The transverse-field Ising model on a polyhedron of 6 triangles and 3 quadrilaterals, at Γ = 1.5

With Pauli matrices on 8 sites, H = C − Γ Σ Xᵢ and C = Σ J ZᵢZⱼ over 15 bonds:
J = 1 on 1–2, 1–4, 1–8, 2–3, 2–7, 3–4, 3–5, 4–5, 4–6, 4–8, 5–6, 5–7, 6–7, 6–8, 7–8
Bound the lowest energy E₀.

Bounds are rounded outwards (lower ones down, upper ones up), and the values g(b) are rounded down before they are summed. Errors come from the printed bounds.

C is least, −9, in 2 configurations, such as {1,3,6,7} down, which frustrates 4–5, 4–8, 6–7. So −9 − 8×1.5 = −21 ≤ E₀ ≤ −12, the energy with every X = 1. Give each site half of its bonds' energy, of size at most ½Σ|J|. Xᵢ anticommutes with that, so E₀ ≥ −3×√(1.5² + 1.5²) − 4×√(1.5² + 2²) − √(1.5² + 2.5²) ≥ −19.280. That ignores frustration. Sharing out only 0.6C, and bounding the rest by C's minimum, E₀ ≥ −0.4×9 − 3×√(1.5² + 0.9²) − 4×√(1.5² + 1.2²) − √(1.5² + 1.5²) ≥ −18.653.

No off-diagonal element is positive, so E₀ ≥ min Hψ/ψ over configurations, for any ψ > 0 (Barta). Take ψ = r^(C/2) with r = 0.78. If flipping site i raises C by 2bᵢ, then Hψ/ψ = Σ g(bᵢ) with g(b) = −b/2 − 1.5×0.78ᵇ, which is at least −2.934 at b = 5, −2.556 at 4, −2.212 at 3, −1.913 at 2, −1.67 at 1, −1.5 at 0, −1.424 at −1, −1.466 at −2, −1.661 at −3, −2.053 at −4, −2.696 at −5. The worst configuration at each value of C:
C | configurations | down spins of the worst | Hψ/ψ
−9 | 2 | {1,3,6,7} | 3g(3) + 4g(2) + g(1) ≥ −15.958
−7 | 4 | {1,3,4,6,7} | 2g(4) + g(3) + g(2) + 2g(1) + g(0) + g(−1) ≥ −15.501
−5 | 34 | {1,3,7} | g(4) + 3g(3) + 2g(0) + g(−1) + g(−2) ≥ −15.082
−3 | 46 | {4,7} | g(5) + g(4) + 3g(0) + 3g(−1) ≥ −14.262
−1 | 40 | {2,4} | g(5) + g(3) + 2g(1) + 4g(−2) ≥ −14.35
1 | 62 | {2,5} | g(4) + g(3) + g(1) + g(0) + g(−1) + g(−2) + g(−3) + g(−4) ≥ −14.542
3 | 38 | {1,3} | 2g(3) + g(1) + g(−1) + 2g(−2) + 2g(−4) ≥ −14.556
5 | 10 | {4} | g(5) + 2g(−1) + 3g(−2) + g(−3) + g(−4) ≥ −13.894
7 | 12 | {7} | g(4) + g(−1) + 3g(−2) + 2g(−3) + g(−5) ≥ −14.396
9 | 6 | {2} | g(3) + 2g(−1) + g(−2) + 3g(−4) + g(−5) ≥ −15.381
15 | 2 | {} | 3g(−3) + 4g(−4) + g(−5) ≥ −15.891
So Barta's bound is E₀ ≥ −15.958.

The eigenvector certifies −14.10841 ≤ E₀ ≤ −14.10840. It has mean X ≈ 0.83, and weight ≈ 0.14 on the 2 minima of C. Optimized Barta and Rayleigh bounds, with sizes counted after symmetry, and errors from that upper end relative to the 2.1084 that it gains below −12:
  log ψ ∝ C (1 parameter): −15.949 (87%) and −13.983 (5.9%)
  a weight per bond (9 parameters): −15.137 (49%) and −14.029 (3.8%)
  + ZᵢZⱼ at distance 2 (18 parameters): −14.279 (8.1%) and −14.1054 (0.14%)
  + any function of each bᵢ (29 parameters): −14.189 (3.8%) and −14.1070 (0.066%)
Minimizing ⟨H⟩ subject only to ⟨O†O⟩ ≥ 0 needs no enumeration. It gives −14.370 (12%; 60 moments) with O spanned by 1 and single Paulis, −14.370 (12%; 137 moments) with bond ZZ too and −14.120 (0.55%; 846 moments, 0.8 s) with all bond strings.

The two simple lower bounds at other fields, each retuned, with wC shared out among the sites and the rest bounded by C's minimum:
Γ | w | anticommutation ≥ | r | Barta ≥ | E₀ ≤
0.25 | 0.1 | −10.61 | 0.53 | −9.53 | −9.12
1 | 0.4 | −15.44 | 0.7211 | −12.93 | −11.19
3 | 1 | −28.39 | 0.8656 | −26.43 | −25.09
10 | 1 | −81.44 | 0.9531 | −80.85 | −80.35